Ranking eight arrangements of Li₂H₂⁶⁺ at R = 1.25 bohr

Two electrons (three for doublets and quartets) move in the continuum around fixed charges Z = 3, 3, 1 and 1. In atomic units Ĥ is the sum of h = −∇²/2 − ΣZ/r for each electron and the Coulomb energies among the electrons and among the centres. With R = 1.25, the shapes are:
(a) H(1), Li(1), H(2) and Li(2) go round a rhombus of side R, whose angle at H(1) is 75° (D2h, in the xy plane, with H(1) at (0.99, 0, 0) and Li(1) at (0, 0.76, 0))
(b) Li(1), H(1), Li(2) and H(2) go round a rhombus of side R, whose angle at Li(1) is 75° (D2h, in the xy plane, with Li(1) at (0.99, 0, 0) and H(1) at (0, 0.76, 0))
(c) Li(1), Li(2) and H(2) are each a distance R from H(1), with Li(1) and Li(2) opposite and H(2) at right angles to them (C2v, in the yz plane)
(d) H(1), H(2) and Li(2) are each a distance R from Li(1), with H(1) and H(2) opposite and Li(2) at right angles to them (C2v, in the yz plane)
(e) H(1), H(2) and Li(1) form an equilateral triangle of side R, and Li(2) is a distance R beyond Li(1), on the line from the triangle's centre (C2v, in the yz plane)
(f) Li(1), Li(2) and H(1) form an equilateral triangle of side R, and H(2) is a distance R beyond H(1), on the line from the triangle's centre (C2v, in the yz plane)
(g) H(1), H(2) and Li(1) form an equilateral triangle of side R, and Li(2) is a distance 2R beyond Li(1), on the line from the triangle's centre (C2v, in the yz plane)
(h) Li(1), Li(2) and H(1) form an equilateral triangle of side R, and H(2) is a distance 2R beyond H(1), on the line from the triangle's centre (C2v, in the yz plane)
How are their lowest singlets, triplets, doublets and quartets ordered?

Bounds are rounded outwards (lower ones down, upper ones up). Widths come from the printed bounds.

Each shape's own Coulomb energy, and certified bounds on its lowest one-electron levels, are:

shape | centres' energy | lower bounds on the levels of h
(a) | 4·3/1.25 + 9/1.522 + 1/1.983 ≈ 16.018 | 1ag −8.480, 1b₂u −7.752, 1b₃u −5.071
(b) | 4·3/1.25 + 1/1.5219 + 9/1.9834 ≈ 14.795 | 1ag −7.871, 1b₃u −7.533, 2ag −4.912
(c) | 1/1.25 + 2·3/1.25 + 2·3/1.768 + 9/2.5 ≈ 12.594 | 1a₁ −7.208, 1b₂ −7.074, 2a₁ −4.938
(d) | 2·3/1.25 + 9/1.25 + 2·3/1.768 + 1/2.5 ≈ 15.794 | 1a₁ −8.825, 2a₁ −7.618, 1b₂ −4.957
(e) | 1/1.25 + 2·3/1.25 + 9/1.25 + 2·3/2.4148 ≈ 15.285 | 1a₁ −8.685, 2a₁ −7.443, 3a₁ −4.618
(f) | 1/1.25 + 2·3/1.25 + 9/1.25 + 2·3/2.4148 ≈ 15.285 | 1a₁ −8.663, 1b₂ −7.492, 2a₁ −5.109
(g) | 1/1.25 + 2·3/1.25 + 9/2.5 + 2·3/3.637 ≈ 10.850 | 1a₁ −7.316, 2a₁ −6.264, 3a₁ −4.144
(h) | 2·3/1.25 + 9/1.25 + 1/2.5 + 2·3/3.637 ≈ 14.050 | 1a₁ −8.521, 1b₂ −7.361, 2a₁ −4.803

The electrons' repulsion is positive, so filling those levels gives a lower bound, called bare. Bazley's bound restores part of the repulsion, by the Cauchy–Schwarz inequality 1/r₁₂ ≥ (Q r₁₂ Q)⁻¹ on a set Q of orbital pairs. Correlated Gaussians give the upper bound. If that lies below Bazley's bound ρ on the next level of the same symmetry (or a later one, if several are treated together), their residual, weighted by the inverse kinetic energy, gives a third lower bound (Temple and Lehmann). The lowest singlet has no node and so is totally symmetric, while for other spins the lower bounds are taken over every symmetry and Gaussians are tried in the likeliest. The leading configurations' weights are uncertified. Energies below include the centres' own, unrounded. Each enclosure's width is divided by the difference between the table's highest and lowest upper bounds, and braces group overlapping enclosures.

singlet | lowest found | bare | Bazley | best enclosure | width
(a) | ¹Ag (1ag)² 90% | −0.943 | 0.100 | [0.133495, 0.133522] | 0.0011%
(b) | ¹Ag (1ag)² 76% | −0.948 | −0.158 | [−0.139910, −0.139880] | 0.0012%
(c) | ¹A₁ (1a₁)² 61% | −1.822 | −1.271 | [−1.2519521, −1.2519102] | 0.0017%
(d) | ¹A₁ (1a₁)² 92% | −1.856 | −0.612 | [−0.534233, −0.534127] | 0.0043%
(e) | ¹A₁ (1a₁)² 89% | −2.086 | −0.782 | [−0.708612, −0.708482] | 0.0053%
(f) | ¹A₁ (1a₁)² 95% | −2.042 | −0.836 | [−0.7812423, −0.7812195] | 0.00093%
(g) | ¹A₁ 1a₁ 2a₁ 97% | −3.783 | −2.342 | [−2.331353, −2.331257] | 0.0039%
(h) | ¹A₁ (1a₁)² 95% | −2.993 | −1.787 | [−1.7190609, −1.7190405] | 0.00083%

So (g) < (h) < (c) < (f) < (e) < (d) < (b) < (a), with (g) the lowest of these by at least 0.6121961. Of 28 comparisons with the upper bounds, the bare bounds settle 10, Bazley's 27 and the best 28. Without the centres' energy the order is (d) < (f) < (e) < (a) < (h) < (b) < (c) < (g).

triplet | lowest found | bare | Bazley | best enclosure | width
(a) | ³B₂u 1ag 1b₂u over 99% | −0.215 | 0.488 | [0.4958600, 0.4958793] | 0.00068%
(b) | ³B₃u 1ag 1b₃u over 99% | −0.610 | −0.054 | [−0.0441416, −0.0441201] | 0.00076%
(c) | ³B₂ 1a₁ 1b₂ over 99% | −1.688 | −1.254 | [−1.23627939, −1.23627128] | 0.00029%
(d) | ³A₁ 1a₁ 2a₁ over 99% | −0.649 | 0.157 | [0.1880278, 0.1880564] | 0.0010%
(e) | ³A₁ 1a₁ 2a₁ over 99% | −0.844 | −0.056 | [−0.0297945, −0.0297586] | 0.0013%
(f) | ³B₂ 1a₁ 1b₂ over 99% | −0.871 | −0.059 | [−0.0454441, −0.0454296] | 0.00051%
(g) | ³A₁ 1a₁ 2a₁ over 99% | −2.731 | −2.332 | [−2.3260030, −2.3259910] | 0.00043%
(h) | ³B₂ 1a₁ 1b₂ over 99% | −1.833 | −1.022 | [−0.99307300, −0.99306561] | 0.00026%

So (g) < (c) < (h) < (f) < (b) < (e) < (d) < (a), with (g) the lowest of these by at least 1.08971161. Of 28 comparisons with the upper bounds, the bare bounds settle 17, Bazley's 25 and the best 28. Without the centres' energy the order is (d) < (a) < (f) < (e) < (h) < (b) < (c) < (g).

doublet | lowest found | bare | Bazley | best enclosure | width
(c) | ²B₂ | −8.896 | −6.543 | [−6.38511, −6.38050] | 0.32%
(e) | ²A₁ | −9.529 | −6.278 | [−6.1911, −6.1063] | 5.9%
(g) | ²A₁ | −10.047 | −7.684 | [−7.5527, −7.5337] | 1.3%
(h) | ²B₂ | −10.354 | −7.069 | [−6.8874, −6.8771] | 0.72%

No doublet was sought for (a), (b), (d) or (f). For the others (g) < (h) < (c) < (e), with (g) the lowest of these by at least 0.6463. Of 6 comparisons with the upper bounds, the bare bounds settle 0, Bazley's 6 and the best 6. Without the centres' energy the order is (e) < (h) < (c) < (g).

quartet | lowest found | bare | Bazley | best enclosure | width
(c) | ⁴B₂ | −6.626 | −4.846 | [−4.79878, −4.79278] | 0.30%
(e) | ⁴A₁ | −5.462 | −3.391 | [−3.391, −3.3450] | 2.3%
(g) | ⁴A₁ | −6.875 | −5.403 | [−5.403, −5.3673] | 1.8%
(h) | ⁴B₂ | −6.636 | −4.312 | [−4.2872, −4.2467] | 2.0%

No quartet was sought for (a), (b), (d) or (f). For the others (g) < (c) < (h) < (e), with (g) the lowest of these by at least 0.56852. Of 6 comparisons with the upper bounds, the bare bounds settle 0, Bazley's 6 and the best 6. Without the centres' energy the order is (e) < (h) < (c) < (g).